A lower bound from overlapping impurity models for the anion of o-benzoquinone in the Hubbard model

The neutral parent is C₆H₄O₂, with the SMILES O=C1C=CC=CC1=O. Its eight heavy atoms, numbered in that order, have one π orbital each, and the eight bonds are 1–2–…–8 and 2–7. The Hamiltonian is H = −t Σ hᵢⱼ + Σ εᵢnᵢ + U Σ nᵢ↑nᵢ↓, where hᵢⱼ = Σσ (c†ᵢσ cⱼσ + h.c.) hops along a bond. Here t = 1 and U = 1.5, so energies are in units of t. The site energy εᵢ is −1 on oxygens 1 and 8, and 0 elsewhere.

We bound E₀, the lowest energy of this finite lattice model with nine π electrons, by writing H as small impurity models plus free electrons.

Bounds are rounded outwards (lower ones down, upper ones up). Gaps and their percentages come from the printed numbers.

The Hückel levels are −2.356, −1.576, −1.477, −0.747, −0.262, 1.095, 1.197 and 2.127, so nine free electrons leave an open shell, with one in the orbital at −0.262. The best determinant found gives −8.674 and a Lanczos vector of spin 1/2 over 3920 determinants gives E₀ ≤ −8.907. The difference, 0.233, serves as the correlation energy.

Let P be the spin-summed density matrix of free electrons at a temperature τ. For τ = 0.2, the best of seven tried for single atoms, the chemical potential is −0.21 and the occupations, each rounded from its full value, are over 1.99 (×3), 1.87, 1.13 and under 0.01 (×3). In P, atom i is tied to just one other orbital, its bath fᵢ ∝ Σ Pᵢⱼcⱼ over j ≠ i. Since 1.5n↑n↓ = 0.75(n − 1)² + 0.75(n − 1), we take from H, for each atom, the two-orbital piece 0.75(nᵢ − 1)² − vΣσ(c†ᵢσfᵢσ + h.c.) + a(nᵢ − 1) + b(Σσ f†ᵢσfᵢσ − 1), with fᵢ normalized. What remains has no interaction, and the lowest energies of all the parts add up to a lower bound, although the fᵢ overlap. A piece's lowest energy is taken over all electron numbers. Below, fᵢ is row i of 100P, rounded and without its smallest entries, for the first of the equivalent atoms; v, a and b are tuned; and the slack is the piece's mean in the symmetry-averaged trial state less its bound.

atoms | fᵢ ∝ | v | a | b | energy ≥ | slack
1, 8 | 55c₂ − 13c₃ − 13c₄ − 12c₈ + 4c₅ − 4c₇ − 3c₆ | 0.18 | −0.8 | −0.09 | −0.2564 | 0.053
2, 7 | 56c₃ + 55c₁ + 44c₇ − 20c₅ + 4c₄ − 4c₈ + 3c₆ | 0.55 | 0.33 | 0.23 | −0.7894 | 0.075
3, 6 | 69c₄ + 56c₂ − 29c₆ − 13c₁ + 3c₇ − 3c₈ | 0.39 | −0.05 | 0.11 | −0.4964 | 0.055
4, 5 | 69c₃ + 60c₅ − 20c₇ − 13c₁ + 4c₂ + 4c₈ | 0.4 | −0.22 | −0.1 | −0.5119 | 0.057

The 8 pieces add up to at least −4.1082. H's one-body matrix less theirs has eigenvalues e = −1.5399, −0.6588, −0.3851, 0.0723, 0.0741, 0.1469, 0.2625 and 1.2079, and the remainder is Σ e(n − 1) over those orbitals, plus Σεᵢ + (U/2)(9 − 8) = −1.25. With 9 electrons Σ e(n − 1) is at least −4.129, so E₀ ≥ −1.25 − 4.129 − 4.1082 = −9.4872. The 8 pieces' slacks add up to 0.480, which is 83% of the 0.5802 between this and the upper bound.

With P unrounded, τ sets how far the baths reach. A piece can also be a bond with its baths (orthogonalized to it and each other), any one-body terms and tuned shares of U. Each bound is found and verified in about 0.2 s for atoms and 1.3 s for bonds, and gaps are shares of the correlation energy.

τ | neighbours' share of Σ Pᵢⱼ², i ≠ j | E₀ ≥ from 8 atoms | gap | E₀ ≥ from 8 bonds | gap
0.1 | 90% | −9.493 | 252% | −9.059 | 65%
0.2 | 91% | −9.478 | 245% | −9.066 | 68%
0.3 | 92% | −9.482 | 247% | −9.067 | 69%
0.5 | 95% | −9.509 | 258% | −9.059 | 65%
0.7 | 97% | −9.548 | 275% | −9.068 | 69%
1 | 99% | −9.601 | 298% | −9.089 | 78%
2 | 99.8% | −9.675 | 330% | −9.120 | 91%

At τ = 0.5, the 10 connected triples with their baths (up to six orbitals, 27 s) give E₀ ≥ −8.971, a gap of 27%. Without baths, the bounds and gaps are −11.011 (903%) for atoms, −10.321 (607%) for bonds, −9.653 (320%) for triples and −9.181 (118%) for connected sets of four. At best, −8.971 ≤ E₀ ≤ −8.907. At other U, the best of those temperatures give:

U | best determinant | E₀ ≤ | τ | E₀ ≥ from atoms | gap | τ | E₀ ≥ from bonds | gap
0.5 | −11.2601 | −11.2852 | 0.3 | −11.4819 | 784% | 0.1 | −11.3152 | 120%
1 | −9.960 | −10.062 | 0.2 | −10.447 | 377% | 0.1 | −10.145 | 81%
2 | −7.403 | −7.818 | 0.3 | −8.579 | 183% | 0.7 | −8.036 | 53%
4 | −3.023 | −4.072 | 0.7 | −5.365 | 123% | 1 | −4.550 | 46%
8 | 2.619 | 1.557 | 2 | −0.375 | 182% | 1 | 0.755 | 76%